Lower bounds from spin-reflection positivity for a C₁₀H₁₀ non-Kekulé diradical with one square in the Pariser–Parr–Pople model

The molecule is C₁₀H₁₀, with the SMILES [CH2]C(=CC=C)C1=CC=C1[CH2]. Its 10 carbons, numbered in that order, have one π orbital each, and the 10 bonds are 1–2–3–4–5, 6–7–8–9–10, 2–6 and 6–9. The Hamiltonian is H = −t Σ hᵢⱼ + U Σ nᵢ↑nᵢ↓ + Σ Vᵢⱼ(nᵢ − 1)(nⱼ − 1), where hᵢⱼ = Σσ (c†ᵢσ cⱼσ + h.c.) hops along a bond. Here t = 2.4 eV and U = 11.26 eV. The geometry is idealized as flat, with bonds of 1.4 Å, regular rings, radial bonds from the rings and 120° angles in the chains; 6–2–3–4, 1–2–6–7 and 2–3–4–5 are trans. The last sum has each pair of atoms once. At r Å apart, Vᵢⱼ is Ohno's form U/√(1 + (Ur/14.4)²) rounded to 0.01 eV, which at the shortest distances gives 7.59 eV at 1.40 Å, 6.11 eV at 1.98 Å and 5.25 eV at 2.425 Å.

E(M) is the lowest energy of this finite lattice model with 10 π electrons and Sᶻ = M, that is, with total spin at least M. We certify these energies and the spin gap.

Bounds are rounded outwards (lower ones down, upper ones up), unless marked ≈. Differences and percentages come from the printed numbers, and errors marked < are rounded up.

Atoms 1, 3, 5, 6, 8 and 10 form one sublattice, against four in the other, and we start from half the difference, M = 1. Exchange particles and holes for the down spins, with a sign on one sublattice. A state becomes a 210×210 matrix W, indexed by the occupations a of six up electrons and b of six down holes. H acts as L(W) = TW + WT + D∘W, where T is the spinless hopping, ∘ multiplies entries, and D(a, b) = ½Σᵢⱼ Vᵢⱼ(aᵢ − bᵢ)(aⱼ − bⱼ) with Vᵢᵢ = 11.26 eV. Moving one electron from atom 1 to 2 costs D = 11.26 − 7.59 = 3.67 eV. The matrix V has no eigenvalue below 1.69 eV, so the cross term −a·Vb is minus a Gram matrix.

Replacing a Hermitian W by |W| can't raise that term and changes no other, so some lowest state has W₀ ⪰ 0 (Lieb). If W ≻ 0 and L(W) ⪰ eW, then E(1) tr(W₀W) = tr(W₀L(W)) ≥ e tr(W₀W). This matrix form of Barta's bound needs only 210×210 factorizations for 44,100 amplitudes. The Hückel levels are ±5.612, ±4.096, ±2.630, ±1.552 and 0 (twice) eV. W = 1 has L(W) = 2T, so the lowest six give e ≈ 2×(−13.890) = −27.780 eV. The best determinant found gives −18.63395 eV and a converged Lanczos vector −19.76284 eV. Errors below are measured from the latter, as shares of the correlation energy between the two, 1.12889 eV.

The matrix exp(−βT) is a projected spin-density-wave state, and multiplying its entries by exp(−gD), a Jastrow factor, keeps it positive (β and g are in 1/eV). With tr W² = 1 and δ = 10⁻⁷ added to the diagonal, the largest e and the Rayleigh quotient bracket E(1) (a dash is below −100):

β | g = 0 | g = 0.02 | g = 0.05 | g = 0.07 | g = 0.1
0.3 | [−29.3, −17.7] | [−22.0, −17.4] | [−21.4, −17.0] | [−21.6, −16.5] | [−22.1, −15.8]
0.5 | [–, −18.4] | [−63, −18.7] | [−22.8, −18.80] | [−20.64, −18.6] | [−21.1, −18.3]
0.7 | [–, −18.3] | [–, −18.82] | [−34, −19.18] | [−22.6, −19.25] | [−21.1, −19.13]
1.5 | [–, −17.9] | [–, −18.5] | [−58, −19.21] | [−41, −19.46] | [−31, −19.59]
3 | [–, −17.8] | [–, −18.4] | [−92, −19.15] | [−77, −19.42] | [−63, −19.58]
10 | [–, −17.8] | [–, −18.4] | [–, −19.14] | [–, −19.41] | [–, −19.57]

The best lower bound here, at β = 0.5 and g = 0.07, errs by 78%, and the best upper bound, at β = 1.5 and g = 0.1, by 15%. The latter state's own lower bound is worse than that of W = 1. Lanczos vectors grown from W = 1 needn't be positive, so δ is tuned for their lower bounds.

steps | least eigenvalue of W | δ | E(1) ≥ | error | E(1) ≤ | error
4 | −0.04 | 0.1 | −22.77 | 266% | −16.604 | 280%
8 | −0.01 | 0.1 | −21.17 | 125% | −19.282 | 43%
12 | −0.02 | 0.1 | −23.34 | 317% | −19.722 | 3.6%
16 | −6×10⁻⁴ | 0.01 | −21.49 | 153% | −19.7609 | 0.17%
24 | −4×10⁻⁵ | 3×10⁻⁴ | −20.19 | 38% | −19.76283 | 0.00089%
32 | −3×10⁻⁶ | 3×10⁻⁵ | −19.797 | 3.0% | −19.76284 | <0.0009%

After 95 Lanczos steps, W's eigenvalues begin 0.926, 0.214, 0.168, 0.145 and 0.119, and one of the 210 is below 10⁻⁷. With δ = 10⁻⁹ it proves −19.76285 ≤ E(1) ≤ −19.76284 eV, in 0.5 s. Other sectors go the same way.

M | size of W | free electrons | E(M) ≥ | E(M) ≤ | E(M) − E(M − 1)
0 | 252 | −27.780 | −19.7629 | −19.7628 | –
1 | 210 | −27.780 | −19.7629 | −19.7628 | [−0.0001, 0.0001]
2 | 120 | −24.676 | −17.5718 | −17.5717 | [2.1910, 2.1912]
3 | 45 | −19.416 | −13.6641 | −13.6640 | [3.9076, 3.9078]
4 | 10 | −11.224 | −7.9087 | −7.9086 | [5.7553, 5.7555]
5 | 1 | 0.000 | 0.0000 | 0.0000 | [7.9086, 7.9087]

So E(1) belongs to a triplet, no state lies more than 0.0001 eV below it, and the lowest state of higher spin is 2.1910 to 2.1912 eV above it, against 3.104 eV for free electrons.